Temple's bound for H₉⁸⁺ as a centred octagon

Nucleus 1 (charge 1) is at (0,0,0); nuclei 2–9 (charge 1) are at height z = 0, 4 from the z axis, at azimuths 0°, 45°, …, 315°. They are held fixed. An electron in ℝ³, at distances r₁, …, r₉ from them, has H = −½Δ − 1/r₁ − … − 1/r₉ in atomic units. We enclose its ground energy E from a trial function's mean ⟨H⟩ and variance σ².

Bounds are rounded outwards (lower ones down, upper ones up), and gaps come from the printed numbers. Each basis's ⟨H⟩ and Eckart's numerator are rounded up, and ρ and Eckart's denominator down.

The point group D₈h makes the sites within {2–9} equivalent. The distances, which the sums use unrounded, are
site | to 1 | to 2–9 | others' charge/distance, summed | ⟨H⟩ in its 1s orbital
1 | – | 4 (×8) | 2.00 | −2.50
2 | 4 | 3.06 (×2), 5.66 (×2), 7.39 (×2), 8 | 1.65 | −2.15

The ground state has no node, so the group leaves it unchanged, and all trial functions below are invariant too. If ρ is at most the next level of that symmetry, then ⟨(H−E)(H−ρ)⟩ ≥ 0, so E ≥ ⟨H⟩ − σ²/(ρ − ⟨H⟩) once ⟨H⟩ < ρ. Birman–Schwinger with N Sturmian shells on each of the 9 sites and a bounded tail certifies these floors under the first three such levels:
N | lowest | second | third | time
2 | −6.73 | −6.73 | −5.04 | 10 ms
4 | −3.43 | −3.39 | −2.57 | 10 ms
6 | −2.66 | −2.55 | −1.95 | 10 ms
8 | −2.56 | −2.33 | −1.71 | 20 ms
12 | −2.54 | −2.26 | −1.64 | 80 ms
20 | −2.528 | −2.243 | −1.620 | 1.9 s
So take ρ = −2.25.

As a first trial function u, add up
2e^(−0.08r₁²) + 10e^(−0.4r₁²) + 8e^(−2.5r₁²);
e^(−0.4rᵢ²) + e^(−2.5rᵢ²) for i = 2–9.
With T = −½Δ and V = T − H, normalized u has ⟨T⟩ = 0.415, ⟨V⟩ = 2.913, ‖Tu‖² = 0.721, 2⟨Tu,Vu⟩ = 3.560 and ⟨V²⟩ = 9.326. So ⟨H⟩ is in [−2.499, −2.498] and σ² = ‖Hu‖² − ⟨H⟩² ≈ 0.721 − 3.560 + 9.326 − 6.243, from unrounded integrals, is at most 0.245, which gives E ≥ −2.499 − 0.245/0.248 ≥ −3.49.

Now give each site Gaussians with exponents 0.02×2.5ʲ, j = 0–31 for s, 1–10 for p, 1–6 for d and 2–4 for f, and keep their combinations of that symmetry; the interval integrals take 10 s. Temple uses the Ritz vector, and Lehmann's bound is Temple's maximized over the basis, which grows in j or in angular momentum, whichever gives the smaller σ². The split is the percentage of σ² within 0.12 of a site, from 0.12 to 1.2, and beyond 1.2 (uncertified).
basis | size | ⟨H⟩ | σ² ≤ | split | Temple | Lehmann | its gap/(−E)
s, j≤3 | 8 | −2.465 | 0.258 | 34/53/13 | −3.67 | −3.47 | 40%
s, j≤6 | 14 | −2.514 | 0.202 | 80/15/5 | −3.28 | −3.10 | 23%
s, j≤10 | 22 | −2.516 | 0.0522 | 73/7/20 | −2.72 | −2.70 | 7.3%
s, j≤15 | 32 | −2.5161 | 0.0178 | 24/17/59 | −2.583 | −2.565 | 1.9%
sp, j≤15 | 42 | −2.5235 | 0.0104 | 40/13/47 | −2.562 | −2.555 | 1.2%
spd, j≤15 | 60 | −2.5262 | 0.00407 | 94/2/4 | −2.541 | −2.540 | 0.55%
spd, j≤20 | 70 | −2.52620 | 0.000690 | 65/12/23 | −2.5287 | −2.5282 | 0.079%
spd, j≤25 | 80 | −2.526204 | 0.000329 | 26/25/49 | −2.52740 | −2.52692 | 0.028%
spdf, j≤25 | 86 | −2.526236 | 0.000114 | 44/16/40 | −2.52665 | −2.52654 | 0.012%
spdf, j≤31 | 98 | −2.526236 | 7.85×10⁻⁵ | 18/24/58 | −2.52653 | −2.52641 | 0.0069%
In the last row Temple's bound is 7.85×10⁻⁵/0.276 ≈ 0.00028 under ⟨H⟩, and beats the Sturmian floor −2.528.

Raising the top exponent from 18626 to 1.8×10⁶ divides σ² by 5.9 and lifts Temple's bound by 0.012, while the unrounded ⟨H⟩ moves by 7×10⁻⁹. A missing cusp costs variance in proportion to (charge × ψ)² at the site. The best ψ has |ψ| = 0.51 at {1} and |ψ| = 0.068 at {2–9}, which, counting every site, predicts shares of 88% and 12%; within 0.12 of the sites, the row spd, j≤15 has 87% and 13%.

Leaving out some of the 98 functions moves the two unrounded bounds as follows:
left out | ⟨H⟩ rises by | Lehmann falls by
j>10 | 7.5×10⁻⁶ | 0.11
exponents up to 0.05 | 2.0×10⁻⁶ | 2.5×10⁻⁵
p | 0.00057 | 0.0026
d | 0.0025 | 0.013
f | 3.2×10⁻⁵ | 0.00038
those on {1} | 0.088 | 0.026
those on {2–9} | 0.013 | 0.0087

The second level's floor from N = 6, −2.55, is under E itself and can't serve as ρ. With ρ = −2.33 from N = 8, Temple's last gap would be 0.00040 in place of 0.00028. Ignoring symmetry, ρ couldn't exceed the first excited level, about −2.300 (uncertified), which would widen the gap at least 1.2-fold. Lehmann's method with two levels under ρ = −1.62 gives E ≥ −2.52629. Its floor for the second level of this symmetry, with the second Ritz value, puts that level in [−2.239009, −2.238976], which is [0.287227, 0.287314] above E. By Eckart's inequality, at most (⟨H⟩ − E)/(ρ − E) ≤ 5.4×10⁻⁵/0.276 ≤ 0.00020 of the last Ritz vector's squared norm lies outside the true state. Altogether −2.52629 ≤ E ≤ −2.526236.